Ground state of a quantum tree with ten Dirichlet ends

The wires are AB, BD, CE, CF, EG, EH, FI, HJ, JK, KL, KN, LM, AO, BO, FO, GO, HO, NO, NO of length 1; AC, GO, JO, LO of length 2. On each, the Hamiltonian is −d²/dx². At an end marked O, ψ = 0. At the vertices A to N, ψ is continuous and its outgoing slopes add up to zero. Bound the lowest level λ₁.

Bounds are rounded outwards (lower ones down, upper ones up), and the tabulated energies are rounded up. Gaps come from the printed bounds.

The total length is 27, and cutting BD, FI or LM would isolate a part from O, so rearrangement onto an interval with one free end gives λ₁ ≥ π²/2916 ≥ 0.00338.

The torsion function w solves −w″ = 1. Its vertex values, named after the vertices, obey Σ(own − neighbour's)/ℓ = Σℓ/2, summed over a vertex's wires, of lengths ℓ:

5A − 2B − C = 4
−2A + 6B − 2D = 3
−A + 5C − 2E − 2F = 4
−2B + 2D = 1
−2C + 6E − 2G − 2H = 3
−2C + 6F − 2I = 3
−2E + 5G = 4
−2E + 6H − 2J = 3
−2F + 2I = 1
−2H + 5J − 2K = 4
−2J + 6K − 2L − 2N = 3
−2K + 5L − 2M = 4
−2L + 2M = 1
−2K + 6N = 3

So (A, B, C, D, E, F, G, H, I, J, K, L, M, N) = (1104, 1002, 1716, 1227, 1530, 1308, 972, 1227, 1533, 1476, 1563, 1792, 2017, 746)/450.

wire | ℓ | w, with x from the first end | maximum | ∫w | ∫w²
AB | 1 | 184/75 + 41x/150 − x²/2 | 2.491 at x = 41/150 | 2.4233 | 5.878
AC | 2 | 184/75 + 42x/25 − x²/2 | 3.865 at x = 42/25 | 104/15 | 24.388
BD | 1 | 167/75 + x − x²/2 | 2.727 at D | 64/25 | 6.576
CE | 1 | 286/75 + 13x/150 − x²/2 | 3.817 at x = 13/150 | 3.6900 | 13.632
CF | 1 | 286/75 − 61x/150 − x²/2 | 3.813 at C | 3.4433 | 11.926
EG | 1 | 17/5 − 37x/50 − x²/2 | 17/5 at E | 2.8633 | 8.328
EH | 1 | 17/5 − 13x/75 − x²/2 | 17/5 at E | 3.1467 | 9.941
FI | 1 | 218/75 + x − x²/2 | 3.407 at I | 81/25 | 10.520
HJ | 1 | 409/150 + 79x/75 − x²/2 | 82/25 at J | 3.0867 | 9.554
JK | 1 | 82/25 + 52x/75 − x²/2 | 3.520 at x = 52/75 | 3.4600 | 11.976
KL | 1 | 521/150 + 227x/225 − x²/2 | 3.982 at L | 3.8111 | 14.548
KN | 1 | 521/150 − 296x/225 − x²/2 | 3.473 at K | 2.6489 | 7.293
LM | 1 | 896/225 + x − x²/2 | 4.482 at M | 4.3156 | 18.646
AO | 1 | 184/75 − 293x/150 − x²/2 | 2.453 at A | 1.3100 | 2.219
BO | 1 | 167/75 − 259x/150 − x²/2 | 2.227 at B | 1.1967 | 1.847
FO | 1 | 218/75 − 361x/150 − x²/2 | 2.907 at F | 1.5367 | 3.067
GO | 2 | 54/25 − 2x/25 − x²/2 | 54/25 at G | 2.8267 | 4.817
GO | 1 | 54/25 − 83x/50 − x²/2 | 54/25 at G | 1.1633 | 1.744
HO | 1 | 409/150 − 167x/75 − x²/2 | 2.727 at H | 1.4467 | 2.714
JO | 2 | 82/25 − 16x/25 − x²/2 | 82/25 at J | 3.9467 | 9.626
LO | 2 | 896/225 − 223x/225 − x²/2 | 3.982 at L | 4.6489 | 13.494
NO | 1 | 373/225 − 521x/450 − x²/2 | 1.658 at N | 0.9122 | 1.063
NO | 1 | 373/225 − 521x/450 − x²/2 | 1.658 at N | 0.9122 | 1.063

For a positive function, the least value of −w″/w is a lower bound (Barta), so λ₁ ≥ 1/max w ≥ 0.2231. As a trial state, w gives λ₁ ≤ ∫w/∫w² ≈ 65.522/194.86, at most 0.3363.

Grounding one more vertex (ψ = 0 there) gives a lowest level of at most λ₂. The new torsion function peaks at 4.458 for A, 4.473 for B, 131/30 for C, 4.478 for D, 4.256 for E, 4.436 for F, 4.413 for G, 145/36 for H, 4.461 for I, 3.576 for J, 3.717 for K, 3.787 for L, 3.822 for M and 3.887 for N. With J grounded it has A = 154/65, B = 142/65, C = 226/65, D = 349/130, E = 36/13, F = 178/65, G = 124/65, H = 37/26, I = 421/130, K = 11/6, L = 26/9, M = 61/18, N = 10/9 and peaks on AC, so Barta gives λ₂ ≥ 0.279.

The energy of w is 65.522/194.86 ≈ 0.3363, and its variance is 27/194.86 − 0.3363² ≈ 0.0255. Temple's inequality needs λ₂ above that energy, so 0.279 is of no use with w. Each further step solves −v″ = w and replaces w by v. The table gives its energy and variance, and Temple's bound both with λ₂ ≥ 0.279 and with λ₂ ≥ 0.385, which an exact count of levels proves.

step | upper | variance | lower, with 0.279 | with 0.385 | smaller gap/upper | time so far
1 | 0.3363 | 0.0255 | no bound | no bound | – | <1 ms
2 | 0.3258 | 0.00077 | no bound | 0.3127 | 4.0% | 4 ms
3 | 0.3240 | 0.00023 | no bound | 0.3202 | 1.2% | 8 ms
4 | 0.3231 | 0.000126 | no bound | 0.3210 | 0.65% | 10 ms

With the bound on λ₂ at 1.19 times the last energy, this converges slowly. On a wire of length ℓ, a solution of energy k² is fixed by its end values, which allows an exact count. The number of levels below k² is Σ⌊kℓ/π⌋ plus the number of negative Gaussian pivots of the vertex matrix with diagonal Σ cot kℓ and off-diagonals −1/sin kℓ.

Here every kℓ is below π, so only the pivots count.

k | pivots, A to N | count
0.5667 | 3.61, 3.75, 3.19, 0.622, 3.58, 3.22, 2.53, 3.18, 0.376, 2.31, 3.21, 2.53, 0.200, 0.0013 | 0
0.5668 | 3.61, 3.75, 3.19, 0.622, 3.58, 3.22, 2.53, 3.18, 0.375, 2.30, 3.21, 2.53, 0.199, −0.012 | 1

The count alone gives 0.32114 ≤ λ₁ ≤ 0.32127.